The low levels of LiH₁₀¹²⁺ as a centred pentagonal prism

Nucleus 1 (charge 3) is at (0,0,0); nuclei 2–6 (charge 1) are at height z = 0.9, 1.275 from the z axis, at azimuths 0°, 72°, …, 288°; nuclei 7–11 (charge 1) are at height z = −0.9, 1.275 from the z axis, at azimuths 0°, 72°, …, 288°. They are held fixed. An electron in ℝ³, at distances r₁, …, r₁₁ from them, has H = −½Δ − 3/r₁ − 1/r₂ − … − 1/r₁₁ in atomic units. Which levels lie below −5.12, and in what order?

Bounds are rounded outwards (lower ones down, upper ones up). Gaps come from the printed bounds, as does the estimate's percentage error, which is rounded down.

The point group D₅h makes the sites within {2–11} equivalent. Its 8 symmetry sectors are named here by a function that belongs to each, about the centroid, (s) being the invariant one and φ the azimuth; (x,y), (xy), (xz) and (xyz) are 2-fold. The second level of (s) is called 2(s). One s orbital on each of the 11 sites spans 2×(s), (x,y), (z), (xy), (xz) and (xyz), and the 33 p orbitals span 2×(s), 4×(x,y), 3×(z), 3×(xy), 3×(xz), 3×(xyz), (sin 5φ) and (z sin 5φ).

Charge 3 alone has shells at −9/2, −9/8 and −1/2, and the others add −6.41 at its site. First-order perturbation theory within each shell is uncertified, and its states needn't resemble the true ones. Matched to each sector's levels by rank, it puts 1(s) near −10.90, 1(x,y) near −6.687, 1(z) near −6.684, 2(s) near −6.178, 1(xz) near −3.813, 1(xy) near −3.756 and 3(s) near −3.699.

By Birman–Schwinger, the levels below −(3.2)²/2 are as many as the eigenvalues above 3.2 of Σ ZᵢPᵢₙ/n, where Zᵢ is site i's charge and Pᵢₙ projects on its shell n of Sturmians (hydrogen orbitals with exponent 3.2) in the inner product of −½Δ + 5.12. Past shell N, replacing 1/n by 0 can only lower that count, and by 1/(N+1) only raise it. The larger count is finite once 13/(N+1) < 3.2, from N = 4 on. Interval arithmetic gives these numbers of levels in each sector, and of states in all:
N | (s) | (x,y) | (z) | (xy) | (xz) | others | states | time
2 | ≥1 | ≥0 | ≥0 | ≥0 | ≥0 | ≥0 | ≥1 | 20 ms
3 | ≥1 | ≥0 | ≥0 | ≥0 | ≥0 | ≥0 | ≥1 | 20 ms
4 | 1–4 | 1–2 | 1–3 | 0–2 | 0–1 | 0–1 | 4–19 | 90 ms
6 | 2–3 | 1 | 1 | 1 | 1 | 0 | 9–10 | 0.2 s
8 | 3 | 1 | 1 | 1 | 1 | 0 | 10 | 0.5 s
So exactly 10 states, not counting spin, lie below −5.12.

Moving the exponent from 3.2 until a count changes encloses each level E.
level | N=4 (0.3 s) | N=8 (0.7 s) | N=13 (7.4 s) | functions | last gap/(−E)
1(s) | [−12.8, −8.4] | [−11.10, −10.66] | [−10.96, −10.83] | 528 | 1%
2(s) | [−8.09, −4.55] | [−7.07, −6.80] | [−6.983, −6.915] | 528 | 1%
3(s) | [−6.14, −3.30] | [−5.347, −5.320] | [−5.3444, −5.3434] | 528 | 0.02%
1(x,y) | [−7.62, −5.42] | [−7.241, −7.209] | [−7.2328, −7.2270] | 910 | 0.08%
1(z) | [−7.63, −5.42] | [−7.248, −7.215] | [−7.2390, −7.2329] | 515 | 0.08%
1(xy) | [−6.45, −3.56] | [−5.710, −5.644] | [−5.6960, −5.6874] | 907 | 0.2%
1(xz) | [−6.69, −3.80] | [−5.959, −5.886] | [−5.943, −5.930] | 892 | 0.2%
Of 18 pairs of levels in different sectors, these columns order 4, 17 and 18. N = 13 proves 1(s) < 1(z) < 1(x,y) < 2(s) < 1(xz) < 1(xy) < 3(s).

The first excitation, to 1(z), costs between 3.59 and 3.73. The first-order estimate wrongly puts 1(x,y) below 1(z). The estimate −3.813 for 1(xz) is at least 35% too high.

With all lengths times 2, N = 13 gives 1(s) in [−7.94, −7.42], 1(z) in [−4.336, −4.319], 1(x,y) in [−4.335, −4.318], 2(s) in [−4.40, −4.26], 1(xz) in [−3.716, −3.696], 1(xy) in [−3.613, −3.594] and 3(s) in [−3.465, −3.418]. These enclosures don't show that any pair changes order.